A quadrilateral in the magnetic field B = 2.5

The vertices are (0, 0), (6, 1), (7, 4) and (0, 1). Bound the lowest eigenvalue λ₁ of the continuum (−i∇ − A)², with curl A = B and hard walls.

Bounds, including that on |A|, are rounded outwards (lower ones down, upper ones up). Percentages come from the printed bounds.

The flux is 2.5×12/2π = 4.77 quanta. Take A = B(0.2x − 0.8y + 0.7, 0.2x − 0.2y − 0.8).

corner | A/B | squared
(0, 0) | (0.7, −0.8) | 1.13
(6, 1) | (1.1, 0.2) | 1.25
(7, 4) | (−1.1, −0.2) | 1.25
(0, 1) | (−0.1, −1) | 1.01

So |A| ≤ 1.12B, and by the triangle inequality no √λₙ moves faster than 1.12 per unit of B. If the bound so carried for level n exceeds Ritz value n − 1, Lehmann–Goerisch restores tight lower bounds below n. Each step thus spends at least one level. At B = 0, where Lehmann–Goerisch starts the chain from Liu's bound on a higher level, 2.8789 ≤ λ₁ ≤ 2.8790. Each row carries one bound to the next field, checks it against the Ritz value below it, and encloses λ₁ there.

at the old B | new B | carried bound | Ritz | λ₁
λ₃₄ ≥ 44.51 | 0.02 | (√44.51 − 0.0224)² ≥ 44.21 | λ₃₃ ≤ 43.27 | 2.878 to 2.880
λ₃₀ ≥ 39.99 | 0.04 | (√39.99 − 0.0224)² ≥ 39.70 | λ₂₉ ≤ 38.40 | 2.879 to 2.880
λ₂₈ ≥ 37.30 | 0.06 | (√37.30 − 0.0224)² ≥ 37.02 | λ₂₇ ≤ 36.00 | 2.879 to 2.880
λ₂₅ ≥ 34.27 | 0.1 | (√34.27 − 0.0448)² ≥ 33.74 | λ₂₄ ≤ 32.72 | 2.880 to 2.881
λ₂₃ ≥ 31.70 | 0.12 | (√31.70 − 0.0224)² ≥ 31.44 | λ₂₂ ≤ 30.51 | 2.880 to 2.881
λ₂₂ ≥ 30.25 | 0.16 | (√30.25 − 0.0448)² ≥ 29.75 | λ₂₁ ≤ 29.32 | 2.881 to 2.882
λ₂₁ ≥ 29.03 | 0.18 | (√29.03 − 0.0224)² ≥ 28.78 | λ₂₀ ≤ 28.29 | 2.882 to 2.883
λ₂₀ ≥ 28.08 | 0.28 | (√28.08 − 0.112)² ≥ 26.90 | λ₁₉ ≤ 26.45 | 2.887 to 2.888
λ₁₉ ≥ 26.25 | 0.3 | (√26.25 − 0.0224)² ≥ 26.02 | λ₁₈ ≤ 25.66 | 2.888 to 2.889
λ₁₈ ≥ 25.44 | 0.36 | (√25.44 − 0.0672)² ≥ 24.76 | λ₁₇ ≤ 24.50 | 2.893 to 2.894
λ₁₇ ≥ 24.30 | 0.5 | (√24.30 − 0.1568)² ≥ 22.77 | λ₁₆ ≤ 22.60 | 2.906 to 2.907
λ₁₅ ≥ 22.14 | 0.66 | (√22.14 − 0.1792)² ≥ 20.48 | λ₁₄ ≤ 20.27 | 2.926 to 2.927
λ₁₄ ≥ 20.17 | 0.7 | (√20.17 − 0.0448)² ≥ 19.76 | λ₁₃ ≤ 19.51 | 2.932 to 2.933
λ₁₃ ≥ 19.45 | 0.78 | (√19.45 − 0.0896)² ≥ 18.66 | λ₁₂ ≤ 18.44 | 2.945 to 2.946
λ₁₂ ≥ 18.36 | 0.94 | (√18.36 − 0.1792)² ≥ 16.85 | λ₁₁ ≤ 16.67 | 2.975 to 2.976
λ₁₁ ≥ 16.62 | 1.04 | (√16.62 − 0.112)² ≥ 15.71 | λ₁₀ ≤ 15.63 | 2.996 to 2.997
λ₁₀ ≥ 15.55 | 1.22 | (√15.55 − 0.2016)² ≥ 14.00 | λ₉ ≤ 13.88 | 3.040 to 3.041
λ₉ ≥ 13.85 | 1.32 | (√13.85 − 0.112)² ≥ 13.02 | λ₈ ≤ 12.91 | 3.068 to 3.069
λ₈ ≥ 12.87 | 1.52 | (√12.87 − 0.224)² ≥ 11.31 | λ₇ ≤ 11.23 | 3.129 to 3.130
λ₇ ≥ 11.20 | 1.62 | (√11.20 − 0.112)² ≥ 10.46 | λ₆ ≤ 10.40 | 3.162 to 3.163
λ₆ ≥ 10.37 | 1.82 | (√10.37 − 0.224)² ≥ 8.977 | λ₅ ≤ 8.896 | 3.235 to 3.236
λ₅ ≥ 8.884 | 2.06 | (√8.884 − 0.2688)² ≥ 7.353 | λ₄ ≤ 7.277 | 3.333 to 3.334
λ₄ ≥ 7.271 | 2.3 | (√7.271 − 0.2688)² ≥ 5.893 | λ₃ ≤ 5.848 | 3.442 to 3.443
λ₃ ≥ 5.842 | 2.5 | (√5.842 − 0.224)² ≥ 4.809 | λ₂ ≤ 4.631 | 3.54088 to 3.54093

After 24 steps with 711 quintic functions (6.4 s), 3.54088 ≤ λ₁ ≤ 3.54093, a width of 0.0076% of the magnetic shift, which is about 3.54093 − 2.8789 = 0.66203. Also 4.629 ≤ λ₂ ≤ 4.631. The Landau bound λ₁ ≥ B reaches 71% of λ₁, and the diamagnetic bound, which is the field-free 2.8789, reaches 81%. Uncertified, the field-free state has the position covariance C ≈ [0.578, 0.154; 0.154, 0.197], so its shift B² det C/tr C ≈ 0.727 in the best linear gauge is 1.10 times the true one.